Classical spins with compass and single-ion terms on the Lieb lattice, with J₁, K₁ and A

The infinite Lieb lattice consists of the integer points (x, y) with no odd coordinate (type A) or one (type B), with metric R² = x² + y². Each site has a classical unit vector S in three dimensions, and each pair of class 1 has the energy J₁ S·S′ + K₁(n·S)(n·S′). For the separation (x, y) from S to S′, n is the shortest integer vector along (x, y, 0). Each site adds A S_z².

class | R² | example | pairs per site
1 | 1 | (0,0) to (1,0), A–B | 4/3

Bound the ground-state energy per site, E₀, for (J₁, K₁, A) = (−5, 5, 3), (1, −4, −3), (−3, 1, 1) and (2, −2, 1).

Decimal bounds are rounded outwards (lower ones down, upper ones up). Gaps come from the printed bounds.

The Luttinger–Tisza method relaxes |S| = 1 on every site to ⟨|S|²⟩ = 1 on average. The energy is then a quadratic form in Fourier modes, so E₀ ≥ min λ(k), where λ is the lowest eigenvalue of Λ = ½ Σ M e^(ik·r), summed over the separations r from one sublattice to another, with M the matrix of a bond S·MS′ (and twice the single-ion matrix at r = 0). Here k·r = ux + vy, and the sublattices are those of (0,0), (0,1) and (1,0). The nonzero upper entries are
Λ(1x,2x) = Λ(1z,2z) = J₁ cos v
Λ(1x,3x) = J₁ cos u + K₁ cos u
Λ(1y,2y) = J₁ cos v + K₁ cos v
Λ(1y,3y) = Λ(1z,3z) = J₁ cos u
Λ(1z,1z) = Λ(2z,2z) = Λ(3z,3z) = A

Symmetric points of the zone, with some exact eigenvalues, are:
k₁ = (0°, 0°): A, and eight more
k₂ = (90°, 0°): −J₁ − K₁, −J₁, 0 (×2), A − J₁, J₁, A, J₁ + K₁, J₁ + A
k₃ = (90°, 90°): 0 (×6), A (×3)

For (−5, 5, 3), the largest singular value of M is 5 in class 1, and the single-ion term is at least 0, so term by term E₀ ≥ −(4/3)·5 = −20/3.
In floating point, λ = −5, −5, 0 at the symmetric points. The least found is −5, at k₁ and k₂. A grid of N steps along each reciprocal period misses at most B(2π/N)²/8, where B sums bounds on Λ's second derivatives in those phases. With B = 5/2, the grids N = 8, 64, 8192 (refined only where needed, in interval arithmetic) each have the least λ = −5, and so prove E₀ ≥ −5.20, −5.0031, −5.0001, in 10 s. The eigenvector at (60°, 0°) would need |S|² = (3/2, 3/2, 0) on the sublattices.
Lyons and Kaplan fix ⟨|S|²⟩ on each type of site, so a shift of Λ’s diagonal that sums to zero costs unit spins nothing. Adding 59/25 on A and −59/50 on B lifts the least λ to −4.7140, at k₁ and k₂. With B = 5/2, the grid N = 8192 has the least λ = −4.7140, and so proves E₀ ≥ −4.7141, in 10 s.
Coplanar spins with periods (2,0), (0,2), pointing along [1,1,0] at (0,0); [0,1,0] at (1,0); [1,0,0] at (0,1), have energies per site, coupling by coupling, of (−4.7140, 0, 0) and E ≤ −4.7140. So −4.7141 ≤ E₀ ≤ −4.7140. Relative to the size of the upper bound, the gaps were 41% (terms), 6.1% (Luttinger–Tisza) and 0.0021% (Lyons–Kaplan, all from the grid and rounding).

For (1, −4, −3), the largest singular value of M is 3 in class 1, and the single-ion term is at least −3, so term by term E₀ ≥ −(4/3)·3 − 3 = −7.
Here λ = −4.4142, −4, −3 at the symmetric points. The least found is −4.4142, at k₁. With B = 3/2, the grids N = 8, 64, 8192 each have the least λ = −4.4142, and so prove E₀ ≥ −4.53, −4.4161, −4.4143, in 0.1 s. The eigenvector at (0°, 0°) would need |S|² = (3/2, 3/4, 3/4) on the sublattices.
Adding 2/3 on A and −1/3 on B lifts the least λ to −13/3, at k₁. With B = 3/2, the grid N = 8192 has the least λ = −13/3, and so proves E₀ ≥ −4.3334, in 0.1 s.
Collinear spins with periods (2,0), (0,2), pointing along [0,0,−1] at (0,0); [0,0,1] at (1,0), (0,1), have energies (−4/3, 0, −3) and E = −13/3. So −4.3334 ≤ E₀ ≤ −13/3. The gaps were 62% (terms), 1.9% (Luttinger–Tisza) and 0.0015% (Lyons–Kaplan, all from the grid and rounding).

For (−3, 1, 1), the largest singular value of M is 3 in class 1, and the single-ion term is at least 0, so term by term E₀ ≥ −(4/3)·3 = −4.
Here λ = −3.6056, −3, 0 at the symmetric points. The least found is −3.6056, at k₁. With B = 3/2, the grids N = 8, 64, 8192 each have the least λ = −3.60555, and so prove E₀ ≥ −3.73, −3.6074, −3.6056, in 0.1 s.
Adding 17/10 on A and −17/20 on B lifts the least λ to −3.3993, at k₁. With B = 3/2, the grid N = 8192 has the least λ = −3.3993, and so proves E₀ ≥ −3.3994.
Coplanar spins with periods (2,0), (0,2), pointing along [1,1,0] at (0,0); [1109,1664,0] at (1,0); [1664,1109,0] at (0,1), have energies (−3.9222, 0.5229, 0) and E ≤ −3.3993. So −3.3994 ≤ E₀ ≤ −3.3993. The gaps were 18% (terms), 6.1% (Luttinger–Tisza) and 0.0029% (Lyons–Kaplan, all from the grid and rounding).

For (2, −2, 1), the largest singular value of M is 2 in class 1, and the single-ion term is at least 0, so term by term E₀ ≥ −(4/3)·2 = −8/3.
Here λ = −2, −2, 0 at the symmetric points. The least found is −2, at k₁ and k₂. With B = 1, the grids N = 8, 64, 8192 each have the least λ = −2, and so prove E₀ ≥ −2.078, −2.0013, −2.0001, in 10 s. The eigenvector at (60°, 0°) would need |S|² = (3/2, 3/2, 0) on the sublattices.
Adding 16/17 on A and −8/17 on B lifts the least λ to −1.8856, at k₁ and k₂. With B = 1, the grid N = 8192 has the least λ = −1.8856, and so proves E₀ ≥ −1.8857, in 20 s.
Coplanar spins with periods (2,0), (0,2), pointing along [1,−1,0] at (0,0); [0,1,0] at (1,0); [−1,0,0] at (0,1), have energies (−1.8856, 0, 0) and E ≤ −1.8856. So −1.8857 ≤ E₀ ≤ −1.8856. The gaps were 41% (terms), 6.1% (Luttinger–Tisza) and 0.0053% (Lyons–Kaplan, all from the grid and rounding).